A Delsarte–Yudin test of 4 mutually unbiased bases in dimension 3 as a ground state of −ln r on ℂP²

N = 12 pure states of a system with 3 levels act as classical particles. Unit vectors x and y have the distance r = √(1 − |⟨x,y⟩|²). The energy E sums −ln r over all 66 pairs, and E₀ is its minimum. The candidate is all 4 mutually unbiased bases that are known to exist here.

Bounds are rounded outwards (lower ones down, upper ones up).

A vector is orthogonal to the 2 others of its basis, and has squared overlap 1/3 with the 9 in other bases.

With t = |⟨x,y⟩|², a pair has f(t) = −½ ln(1 − t). The zonal polynomials of ℂP² are P₁ = (3t − 1)/2, P₂ = (10t² − 8t + 1)/3, P₃ = (35t³ − 45t² + 15t − 1)/4, … Decimals are calculated from unrounded values, and then rounded.
t | partners n | f | P₁ | P₂ | P₃
0 | 2 | 0 | −1/2 | 1/3 | −1/4
1/3 | 9 | 0.20273255 | 0 | −5/27 | 2/27
So E/N = ½ Σ n f = 0.9122965. The candidate's structure factors S_k = 1 + Σ n P_k are S₁ = 0, S₂ = 0, S₃ = 7/6, so it's a 2-design. Any configuration's S_k are sums of squares, and for h = Σ c_k P_k,
2E/N = 12c₀ − h(1) + Σ n (f − h) + Σ_(k≥1) c_k S_k.
A bound needs h ≤ f and c₁, c₂, … ≥ 0.

Equality needs h to touch f at each of the candidate's values of t, tangentially except at 0. That takes degree 2, which the design's strength covers. The divided differences of f at 0, 1/3, 1/3 are
order 0: 0, 0.20273255, 0.20273255
order 1: 0.60819766, 0.75
order 2: 0.42540701
Newton's products expand as
t = 1/3 + (2/3) P₁
t(t − 1/3) = 1/18 + (14/45) P₁ + (3/10) P₂
So h = 0.22636628 + 0.53781396 P₁ + 0.1276221 P₂. The slack f − h = t(t − 1/3)² f⁽³⁾(ξ)/6 is nonnegative, like every derivative of f.

Hence E₀/N ≥ (12c₀ − h(1))/2 ≈ (12 × 0.22636628 − 0.89180234)/2. Both slack sums vanish exactly on the candidate, so it is a ground state, and 0.912296 ≤ E₀/N ≤ 0.912297. Newton's products have no negative coefficient on P₁, P₂, …, so the proof works for every f with nonnegative derivatives: the candidate is universally optimal in Cohn and Kumar's sense.

Lower degrees give 0.875 (degree 1, contacts at 0.273).